Weighted clusters for the spin-1/2 Heisenberg model in a field on the dice lattice, h = 0.8

Spins 1/2 sit on the infinite dice lattice (the dual of the tiling 3.6.3.6). Its 2D cell has three sites (A, B1, B2), and B1(1,0) is B1 shifted by (1,0) cells. Each cell's six bonds are equivalent, with J = 1: A–B1, A–B1(1,0), A–B1(0,1), A–B2, A–B2(−1,0), A–B2(0,−1).
H = Σ J Sᵢ·Sⱼ − h Σ Sᶻᵢ counts each bond once, with h = 0.8 and ħ = 1. Bound the ground-state energy per site, e.

Bounds are rounded outwards (lower ones down, upper ones up), and the levels in the term-by-term sum down; a tiny safety margin can shift even round values. Unless stated otherwise, gaps and percentages come from the printed numbers.

Let c be the mean of ⟨S·S⟩ over the bonds and m(A), m(B) those of ⟨Sᶻ⟩ over each letter's sites. Then e = 2c − (4/15)m(A) − (8/15)m(B). Let each bond take the field (2/15)|J| from an A site and (4/15)|J| from a B site. One bond splits by its total Sᶻ, with levels −0.25 ± √(0.5² + (1/15)²), 0.05, 0.45. Term by term, e ≥ −2 × 0.7545 = −1.5090.

Any state bounds e from above. These repeat a unit along the given cell vectors, perhaps with commuting or disjoint gates on top, so that interval arithmetic can evaluate them on the infinite lattice.
optimized unit | repeated by | e ≤
three unentangled spins | (1,0) (0,1) | −0.6333
three spins with 6 commuting gates exp(−iθSᶻSᶻ), one a bond, in local axes | (1,0) (0,1) | −0.7552
one 15-site cluster | (2,−3) (1,1) | −0.7306
one 12-site cluster joined by three 4-site gates | (2,0) (0,2) | −0.7688

For Anderson's cluster bound, spread one cell's total couplings, 6 for c, −0.8 for m(A) and −1.6 for m(B), over the matching terms in a cluster, to make an operator W. Averaged over its symmetry copies, ⟨W⟩ = 3e in the ground state, so e ≥ λ/3 for its lowest eigenvalue λ. The weights can be tuned, and other terms added with weights that cancel over equivalent places, since neither changes that average. These are six of 49 clusters tried with tuned weights, each the best trade-off of bound and simplicity in its size range, except V, picked as a weaker contrast:
I, B1 with its three neighbours and one further site: B1, A, A(−1,0), A(0,−1), B2(−1,−1)
II, A with its six neighbours: A, B1, B2, B1(1,0), B1(0,1), B2(−1,0), B2(0,−1)
III, A with its six neighbours and two further sites: A, B1, B2(−1,0), B2(0,−1), B2, B1(1,0), B1(0,1), A(−1,0), A(0,−1)
IV, A with its six neighbours and four further sites: A, B1, B2(−1,0), B2(0,−1), B2, B1(1,0), B1(0,1), A(1,−1), A(−1,1), A(−1,0), A(0,−1)
V, a hexagon with six of its 13 neighbours: A, B1, A(−1,0), B1(−1,1), A(−1,1), B1(0,1), B2, B2(0,−1), B2(−2,0), B2(−1,1), B2(−1,−1), B2(−2,1)
VI, A with its six neighbours and six further sites: A, B1, B2, B1(1,0), B1(0,1), B2(−1,0), B2(0,−1), A(1,0), A(−1,0), A(0,1), A(0,−1), A(1,−1), A(−1,1)

The table has certified lower bounds on e, with the number of free weights in brackets. The gap is from a row's best bound to the best trial state's energy, relative to that energy's magnitude, 0.7688.
cluster | sites | bonds | equal weights | tuned weights | added pair terms | added three-site terms | gap | seconds
I | 5 | 5 | −0.9170 | −0.8773 (4) | −0.8773 (10) | −0.8773 (19) | 14% | 0.3
II | 7 | 6 | −0.8292 | none free | none free | none free | 7.9% | 0.3
III | 9 | 10 | −0.8849 | −0.8011 (9) | −0.8001 (37) | −0.8001 (148) | 4.1% | 5
IV | 11 | 14 | −0.8650 | −0.7916 (12) | −0.7805 (56) | not run | 1.5% | 8
V | 12 | 12 | −0.8857 | −0.8564 (2) | −0.8520 (10) | −0.8514 (36) | 11% | 6
VI | 13 | 18 | −0.8352 | −0.7836 (2) | −0.7793 (6) | not run | 1.4% | 4
On VI, tuned weights close 78% of the gap from −0.8352 and added pair terms 6.5%. The 11 sites of IV beat the 12 of V by 0.0709.

Number the sites of VI from 1 to 13. Each row's terms share its weight evenly.
for | terms | equal weight | mean in a ground state of that W | tuned weight
c | 1–2, 1–3, 1–4, 1–5, 1–6, 1–7 | 2 | −0.299 | 4.25
c | 2–9, 2–11, 3–8, 3–10, 4–8, 4–12, 5–10, 5–13, 6–9, 6–13, 7–11, 7–12 | 4 | −0.409 | 1.75
m(A) | 1 | −4/35 | −0.366 | −0.21
m(A) | 8, 9, 10, 11, 12, 13 | −24/35 | −0.380 | −0.59
m(B) | 2, 3, 4, 5, 6, 7 | −1.6 | 0.357 | −1.6
Equal weights let c be −0.409 on 2–9 but −0.299 on the equivalent 1–2. Tuning gives these two terms the weights 0.15 and 0.71, and both means become −0.326 in a mixture of the tuned W's lowest states. For total Sᶻ = −3/2, −1/2, 1/2, 3/2, 5/2, W's lowest levels are −1.9391, −2.3504, −2.3508, −2.3356, −2.2963, and no other sector goes below the least of them. With these rounded weights, interval Cholesky factorization proves W ≥ −2.3509, so e ≥ −0.7837. The table's −0.7836 comes from a separate certificate, with the weights tuned to seven decimals.

That optimum still tells apart operators that the lattice makes equivalent. Added terms equalize the sets (a) and (b) in turn, each the best of up to four tried, using two of the four further free weights.
set | added terms | mean just before its turn | weight
(a) | SˣSˣ + SʸSʸ on 1–8, 1–9, 1–10, 1–11, 1–12, 1–13 | 0.089 | −0.31
(a) | SˣSˣ + SʸSʸ on 8–10, 8–12, 9–11, 9–13, 10–13, 11–12 | 0.140 | 0.31
(b) | Sᶻ₁Sᶻ₈, Sᶻ₁Sᶻ₁₀, Sᶻ₁Sᶻ₁₂, Sᶻ₁Sᶻ₉, Sᶻ₁Sᶻ₁₁, Sᶻ₁Sᶻ₁₃ | 0.124 | −0.05
(b) | Sᶻ₉Sᶻ₁₁, Sᶻ₉Sᶻ₁₃, Sᶻ₈Sᶻ₁₀, Sᶻ₁₁Sᶻ₁₂, Sᶻ₈Sᶻ₁₂, Sᶻ₁₀Sᶻ₁₃ | 0.148 | 0.05
The five earlier weights are now 4.26, 1.74, −0.04, −0.76, −1.6. With this rounding, W ≥ −2.3389, so e ≥ −0.7797, a gain of 0.004. With unrounded weights, the two steps bring 91% and 9% of the gain. The table's −0.7793 comes from a separate certificate, with all six free weights tuned to seven decimals.

The best lower bound is the table's entry for VI with added pair terms, whose certificate isn't printed. So −0.7793 ≤ e ≤ −0.7688, which is 0.1355 to 0.1460 below the unentangled state's −0.6333. Diagonalizing 12 sites with periods (2,−2) (1,1) gives an uncertified −0.7891, which the lower bound rules out for the infinite lattice.
uncertified mean | optimum of cluster VI | best trial state | difference × coefficient in e
c | −0.3251 | −0.3177 | 0.0148
m(A) | −0.3379 | −0.3895 | 0.0138
m(B) | 0.4112 | 0.4447 | −0.0179
The last column adds up to 0.0107, which differs from cluster VI's gap of 0.0105 owing to rounding.

Retuning cluster IV, without added terms, at other values of h gives these bounds, beside its uncertified means:
h | e ≥ | c | m(A) | m(B)
0.2 | −0.6946 | −0.33 | −0.29 | 0.38
0.4 | −0.7262 | −0.33 | −0.30 | 0.39
0.6 | −0.7587 | −0.33 | −0.31 | 0.40
1 | −0.8248 | −0.33 | −0.31 | 0.40
1.2 | −0.8582 | −0.33 | −0.31 | 0.40
1.6 | −0.9257 | −0.33 | −0.29 | 0.40
Used as a trial state at another h, the original ground state has energy e + (−(1/3)m(A) − (2/3)m(B))(h − 0.8), which can't be below that row's bound. Since e ≤ −0.7688, h = 1.6 gives (1/3)m(A) + (2/3)m(B) ≤ (−0.9257 + 0.7688)/(−0.8) ≤ 0.197 and h = 0.2 gives (1/3)m(A) + (2/3)m(B) ≥ (−0.6946 + 0.7688)/0.6 ≥ 0.123.